Temple and Lehmann bounds for a Coulomb potential with a Gaussian core in the s wave

In the continuum in three dimensions, H = −½∇² + V(r) in atomic units, with V(r) = −1/r + 0.5e^(−0.25r²). Bound the lowest level E with ℓ = 0, using N-term polynomials in r times r e^(−0.6r) or in r² times r e^(−0.07r²) as reduced radial functions. Errors are relative to the binding energy.

Bounds are rounded outwards (lower ones down, upper ones up), and Temple's parameter ρ is rounded down. Errors and the gap come from the printed numbers.

Temple's bound, E ≥ ⟨H⟩ − σ²/(ρ − ⟨H⟩) with σ² = ⟨H²⟩ − ⟨H⟩², follows from (H − E)(H − ρ) ≥ 0. It needs a ρ above ⟨H⟩ and no higher than the rest of this sector's spectrum. Interval arithmetic shows V ≥ −1/r. That Coulomb potential, a constant plus ½[−b/r] with b = 2, adds ½[−b²/(2n + 2)²] to that constant for n nodes. It therefore has its second level at ½[−(2/4)²] ≈ −0.1250, so take ρ = −0.125. For reference, node counting gives −0.24998530 < E < −0.24998529. The tables give the N-term Ritz upper bound, that state's variance and Temple bound, and Lehmann's lower bound. Brackets give errors from the middle of the node count's interval.

For u = r e^(−0.6r), Hu/u = −0.4/r − 0.18 + 0.5e^(−0.25r²). ⟨1/r⟩ = 3/5 = 0.6 and ⟨e^(−0.25r²)⟩ ≈ 0.351212, so ⟨H⟩ ≈ −0.244394. The square is 0.16/r² + 0.144/r + 0.0324 − 0.4e^(−0.25r²)/r − 0.18e^(−0.25r²) + 0.25e^(−0.5r²), so ⟨H²⟩ ≈ 0.115200 + 0.086400 + 0.032400 − 0.134695 − 0.063218 + 0.053110 ≈ 0.08920 and σ² ≈ 0.02947. Temple subtracts 0.02947/0.1194 ≈ 0.2468.
With u normalized and ru added, the matrices of 1, H and H² are S ≈ [[1, 2.5], [2.5, 8.33333]], H ≈ [[−0.244394, −0.597977], [−0.597977, −1.55122]] and G ≈ [[0.0891968, 0.231858], [0.231858, 0.644075]]. From the unrounded entries, Ritz's equation is λ² + 0.287017λ + 0.0103355 ≈ 0. Lehmann's bound, the best Temple bound in the span, is the root below ρ of det(G − ρH − λ(H − ρS)), here λ² + 0.293872λ − 0.0831389 ≈ 0.
N | Ritz | its σ² | its Temple bound | Lehmann
1 | −0.2443 (2.3%) | 0.0295 | −0.492 (97%) | −0.492 (97%)
2 | −0.2447 (2.1%) | 0.0286 | −0.484 (94%) | −0.471 (88%)
3 | −0.2465 (1.4%) | 0.0184 | −0.398 (59%) | −0.276 (10%)
4 | −0.2486 (0.55%) | 0.00647 | −0.301 (20%) | −0.2590 (3.6%)
6 | −0.249943 (0.017%) | 0.0000497 | −0.25035 (0.15%) | −0.25018 (0.078%)
8 | −0.2499796 (0.0023%) | 0.0000946 | −0.25074 (0.30%) | −0.25011 (0.050%)
At N = 8 (1.4 s), the Ritz state's innermost 1% of probability carries 85% of σ², and its outermost 1% carries under 1%. The node count's ρ = −0.096 would take Lehmann's bound to −0.250039 (0.021%).

For u = r e^(−0.07r²), Hu/u = −1/r + 0.21 − 0.0098r² + 0.5e^(−0.25r²). ⟨1/r⟩ = √14/(5√π) ≈ 0.422201, ⟨r²⟩ = 75/7 ≈ 10.7143 and ⟨e^(−0.25r²)⟩ = 14√546/1521 ≈ 0.215078, so ⟨H⟩ ≈ −0.209662. The square is 1/r² − 0.42/r + 0.0441 + 0.0196r − 0.004116r² + 0.00009604r⁴ − e^(−0.25r²)/r + 0.21e^(−0.25r²) − 0.0098r²e^(−0.25r²) + 0.25e^(−0.5r²), so ⟨H²⟩ ≈ 0.280000 − 0.177324 + 0.044100 + 0.059108 − 0.044100 + 0.018375 − 0.151559 + 0.045166 − 0.008107 + 0.025578 ≈ 0.091237 and σ² ≈ 0.047279. Temple subtracts 0.047279/0.084662 ≈ 0.5584.
Adding r²u gives S ≈ [[1, 10.7143], [10.7143, 191.327]], H ≈ [[−0.209662, −2.22711], [−2.22711, −25.6982]] and G ≈ [[0.0912368, 0.520654], [0.520654, 6.09005]]. From the unrounded entries, Ritz's equation is λ² + 0.236355λ + 0.00559156 ≈ 0. Lehmann's is λ² + 0.110825λ − 0.201538 ≈ 0.
N | Ritz | its σ² | its Temple bound | Lehmann
1 | −0.2096 (16%) | 0.0473 | −0.769 (208%) | −0.769 (208%)
2 | −0.2096 (16%) | 0.0485 | −0.783 (213%) | −0.508 (103%)
3 | −0.2184 (13%) | 0.0579 | −0.839 (236%) | −0.469 (88%)
4 | −0.220 (12%) | 0.06526 | −0.907 (263%) | −0.418 (67%)
6 | −0.2253 (9.9%) | 0.0783 | −1.006 (302%) | −0.395 (58%)
8 | −0.2292 (8.3%) | 0.0883 | −1.077 (331%) | −0.388 (55%)
At N = 8 (60 ms), the Ritz state's innermost 1% of probability carries 82% of σ², and its outermost 1% carries 1%.

With ρ = −0.125, the tables give at best −0.25011 ≤ E ≤ −0.2499796, a gap of 0.052%.